Sharing out the kinetic energy in He₄H⁸⁺ as a piece of the square lattice

Nuclei 1–5, of charges 2, 2, 1, 2, 2, are fixed in the xy plane at (0,0), (0,1), (1,1), (2,1) and (2,2), in units of 0.8. An electron in ℝ³, at distances r₁, …, r₅ from them, has H = −½Δ − 2/r₁ − 2/r₂ − 1/r₃ − 2/r₄ − 2/r₅ in atomic units. How well do fragments of fewer than 5 nuclei bound its ground energy E from below?

Bounds are rounded outwards (lower ones down, upper ones up). Gaps, and the percentages of them closed, come from the printed bounds.

The point group C₂h makes the sites within {1,5} and {2,4} equivalent. The distances are
site | to 1 | to 2 | to 3 | to 4 | to 5
1 | 0 | 0.8 | 1.13 | 1.79 | 2.26
2 | 0.8 | 0 | 0.8 | 1.6 | 1.79
3 | 1.13 | 0.8 | 0 | 0.8 | 1.13

If H is an average of Hamiltonians with charges on fewer sites, E is at least the average of their ground energies, since H's ground state is a trial state for each of these fragments. If each fragment's weight is shared among its images under C₂h, it's enough to match the total charges 4 on {1,5}, 4 on {2,4} and 1 on {3}. Single atoms do best with charge 9 each and the weights 4/9, 4/9 and 1/9, which gives E ≥ −40.5. For more sites, a search with linear programs picks weights, and charges in steps of 0.5. Beyond pairs it skips some sets of sites, favouring the most spread out. Pairs are certified in spheroidal coordinates, larger fragments by Birman–Schwinger.

With nearest-neighbour pairs:
−½Δ − 5/r₁ − 4/r₂ (sites 0.8 apart) ≥ −17.82, weight 4/5
−½Δ − 4/r₂ − 5/r₃ (sites 0.8 apart) ≥ −17.82, weight 1/5
The charges add up: (4/5)(5) = 4 on {1,5}; (4/5)(4) + (1/5)(4) = 4 on {2,4}; (1/5)(5) = 1 on {3}. So E ≥ −(4/5)(17.82) − (1/5)(17.82) ≥ −17.82.

With all pairs:
−½Δ − 4.5/r₁ − 4.5/r₃ (sites 1.13 apart) ≥ −14.57, weight 2/9
−½Δ − 4.5/r₁ − 4.5/r₅ (sites 2.26 apart) ≥ −12.13, weight 1/3
−½Δ − 4.5/r₂ − 4.5/r₄ (sites 1.6 apart) ≥ −13.04, weight 4/9
The charges add up: (2/9)(4.5) + (1/3)(9) = 4 on {1,5}; (4/9)(9) = 4 on {2,4}; (2/9)(4.5) = 1 on {3}. So E ≥ −(2/9)(14.57) − (1/3)(12.13) − (4/9)(13.04) ≥ −13.08.

With triples:
−½Δ − 2.5/r₁ − 3/r₂ − 3.5/r₄ (sites 0.8, 1.79, 1.6 apart) ≥ −10.30, weight 1/2
−½Δ − 3/r₁ − 2.5/r₂ − 3.5/r₄ ≥ −10.22, weight 1/8
−½Δ − 3/r₁ − 2.5/r₃ − 3/r₅ (sites 1.13, 2.26, 1.13 apart) ≥ −8.89, weight 1/4
−½Δ − 3.5/r₁ − 3/r₃ − 3.5/r₅ ≥ −11.21, weight 1/8
The charges add up: (1/2)(2.5) + (1/8)(3) + (1/4)(6) + (1/8)(7) = 4 on {1,5}; (1/2)(6.5) + (1/8)(6) = 4 on {2,4}; (1/4)(2.5) + (1/8)(3) = 1 on {3}. So E ≥ −(1/2)(10.30) − (1/8)(10.22) − (1/4)(8.89) − (1/8)(11.21) ≥ −10.06.

With quadruples:
−½Δ − 2.5/r₁ − 2/r₂ − 2/r₃ − 3/r₄ (sites 0.8, 1.13, 1.79, 0.8, 1.6, 0.8 apart) ≥ −10.83, weight 4/13
−½Δ − 2.5/r₁ − 1.5/r₂ − 2/r₃ − 3/r₅ (sites 0.8, 1.13, 2.26, 0.8, 1.79, 1.13 apart) ≥ −9.21, weight 5/26
−½Δ − 2/r₁ − 2/r₂ − 2/r₄ − 2/r₅ (sites 0.8, 1.79, 2.26, 1.6, 1.79, 0.8 apart) ≥ −7.38, weight 17/52
−½Δ − 2.5/r₁ − 2.5/r₂ − 2.5/r₄ − 2.5/r₅ ≥ −9.93, weight 9/52
The charges add up: (4/13)(2.5) + (5/26)(5.5) + (17/52)(4) + (9/52)(5) = 4 on {1,5}; (4/13)(5) + (5/26)(1.5) + (17/52)(4) + (9/52)(5) = 4 on {2,4}; (4/13)(2) + (5/26)(2) = 1 on {3}. So E ≥ −(4/13)(10.83) − (5/26)(9.21) − (17/52)(7.38) − (9/52)(9.93) ≥ −9.24.

All 5 nuclei together, with 13 Sturmian shells each, give −8.802 ≤ E ≤ −8.784 in 2.6 s. Gaps are measured from −8.784.
fragments | site sets tried | lower | gap/(−E) | previous gap closed | added time
atoms | 3 | −40.5 | 361% | – | –
nearest-neighbour pairs | 2 | −17.82 | 103% | 72% | 0.4 s
all pairs | 6 | −13.08 | 49% | 52% | 0.5 s
triples | 5 | −10.06 | 15% | 70% | 13 s
quadruples | 3 | −9.24 | 5.2% | 64% | 24 s

By weight, the chosen pairs are 1.72 apart, against 1.29 over all 10 pairs. Searching again without one pair and its equivalents takes −13.08 to −13.50 for {1,3}, −13.38 for {2,4} and −13.16 for {1,5}. The pair bound lets each fragment choose its own state, with these uncertified moments:
state | ⟨−½Δ⟩ | ⟨1/r⟩ at 1,5 | ⟨1/r⟩ at 2,4 | ⟨1/r⟩ at 3
{1,3}, charges 4.5, 4.5 | 8.97 | 2.61 | – | 2.61
{1,5}, charges 4.5, 4.5 | 10.1 | 2.47 | – | –
{2,4}, charges 4.5, 4.5 | 9.68 | – | 2.52 | –
all 5 | 2.5 | 1.05 | 1.37 | 1.59
On average they pay 9.66 of kinetic energy for 22.7 of attraction, where the real state pays 2.5 for 11.3.

The nuclei repel by at least 27.27, so the −17.82 from nearest-neighbour pairs, unlike the atoms' bound, puts this geometry above −2, the energy of He⁺ and 4 distant bare nuclei.